Temple and Schur bounds for Fe₂V₂ as a sulfide-bridged chain

Site 1 is Fe³⁺ (s = 5/2); sites 2, 4 are V³⁺ (s = 1); site 3 is Fe²⁺ (s = 2). H = Σ J Sᵢ·Sⱼ over 3 bonds (model values, cm⁻¹):
J = 200 on 1–2
J = 130 on 3–4
J = 90 on 2–3
Bound E(S), the lowest energy of total spin S, and find the ground state's spin.

Bounds are rounded outwards (lower ones down, upper ones up), and the terms of Schur's sum are rounded up. Errors and differences come from the printed numbers.

With S(…) summing spins, H is H₀ = 200 S₁·S₂ + 130 S₃·S₄ plus V = 90 S₂·S₃. If S(1,2) and S(3,4) have spins a and b, H₀ has Kambe's levels ε = 100 a(a+1) + 65 b(b+1) − 1595. Also 90 S₂·S₃ ≥ −90×1×(2 + 1) = −270.

By Weyl, a sector's nth level is at least its nth ε − 270; ρ is this bound for n = 2. Its first Kambe state has ⟨H⟩ = η ≥ E, where each bond of V adds J × projection factors × the dot product of the groups it joins. V's squared elements w to other states follow from 6j symbols, and only nonzero ones are listed. Temple gives E ≥ η − Σw/(ρ − η) if η < ρ. The Schur complement gives E ≥ L if L < ρ and Σ w/(ε − 270 − L) ≤ η − L.

S = 5/2, 9 multiplets: (a, b) = (3/2, 1) at ε = −1090, (3/2, 2) at −830, (5/2, 1) at −590, (3/2, 3) at −440, …
  η = −1090 + 90×(−2/5)×(3/2)×(3/2) = −1171, and ρ = −1100.
  To (3/2, 2) at −830: w = 90²×189/500 = 3061.8
  To (5/2, 1) at −590: w = 90²×147/50 = 23814
  To (5/2, 2) at −330: w = 90²×49/125 = 3175.2
  Temple: E ≥ −1171 − 30051/71 ≥ −1594.3, worse than Weyl's −1360.
  Schur: L = −1255.7 works, as 3061.8/155.7 + 23814/395.7 + 3175.2/655.7 ≤ 19.665 + 60.182 + 4.843 = 84.69 ≤ 84.7.

S = 3/2, 8 multiplets: (a, b) = (3/2, 1) at ε = −1090, (3/2, 2) at −830, (5/2, 1) at −590, (3/2, 3) at −440, …
  η = −1090 + 90×(−2/5)×(3/2)×(−1) = −1036, and ρ = −1100.
  To (3/2, 2) at −830: w = 90²×36/125 = 2332.8
  To (5/2, 1) at −590: w = 90²×189/100 = 15309
  To (5/2, 2) at −330: w = 90²×441/500 = 7144.2
  Temple fails, as η ≥ ρ.
  Schur: L = −1149.3 works, as 2332.8/49.3 + 15309/289.3 + 7144.2/549.3 ≤ 47.32 + 52.92 + 13.01 = 113.25 ≤ 113.3.

S = 1/2, 5 multiplets: (a, b) = (3/2, 1) at ε = −1090, (3/2, 2) at −830, (5/2, 2) at −330, (5/2, 3) at 60, …
  η = −1090 + 90×(−2/5)×(3/2)×(−5/2) = −955, and ρ = −1100.
  To (3/2, 2) at −830: w = 90²×9/100 = 729
  To (5/2, 2) at −330: w = 90²×63/50 = 10206
  Temple fails, as η ≥ ρ.
  Schur: L = −1105.6 works, as 729/5.6 + 10206/505.6 ≤ 130.18 + 20.19 = 150.37 ≤ 150.6.

S = 7/2, 8 multiplets: (a, b) = (3/2, 2) at ε = −830, (5/2, 1) at −590, (3/2, 3) at −440, (5/2, 2) at −330, …
  η = −830 + 90×(−2/5)×(5/6)×3 = −920, and ρ = −860.
  To (5/2, 1) at −590: w = 90²×21/25 = 6804
  To (3/2, 3) at −440: w = 90²×6/25 = 1944
  To (5/2, 2) at −330: w = 90²×7/3 = 18900
  To (5/2, 3) at 60: w = 90²×14/75 = 1512
  Temple: E ≥ −920 − 29160/60 ≥ −1406.0, worse than Weyl's −1100.
  Schur: L = −1017 works, as 6804/157 + 1944/307 + 18900/417 + 1512/807 ≤ 43.34 + 6.34 + 45.33 + 1.88 = 96.89 ≤ 97.

Diagonalization certifies −1220.817 ≤ E(5/2) ≤ −1220.816. Errors from that upper end, relative to η − E ≈ −1171 + 1220.816 = 49.816, with Schur and Ritz keeping the lowest Kambe states exactly:
  Weyl: ≥ −1360 (279%)
  Temple: ≥ −1594.3 (750%)
  1 state: ≥ −1255.7 (70%), ≤ −1171 (100%)
  2 states: ≥ −1244.2 (47%), ≤ −1179.4 (83%)
  3 states: ≥ −1223.0 (4.4%), ≤ −1214.9 (12%)
  5 states: ≥ −1220.96 (0.29%), ≤ −1219.92 (1.8%)
  8 states: ≥ −1220.818 (<0.01%), ≤ −1220.805 (0.022%)
Second-order perturbation theory, −1171 − 3061.8/260 − 23814/500 − 3175.2/760 ≈ −1234.6, is too low by 28% of η − E.

For other spins Weyl gives E(9/2) ≥ −710 from (3/2, 3), E(11/2) ≥ −210 from (5/2, 3), E(13/2) ≥ 490 from (7/2, 3). So S = 5/2 is lowest, by between −1149.3 + 1220.816 = 71.516 and −1036 + 1220.817 = 184.817 cm⁻¹.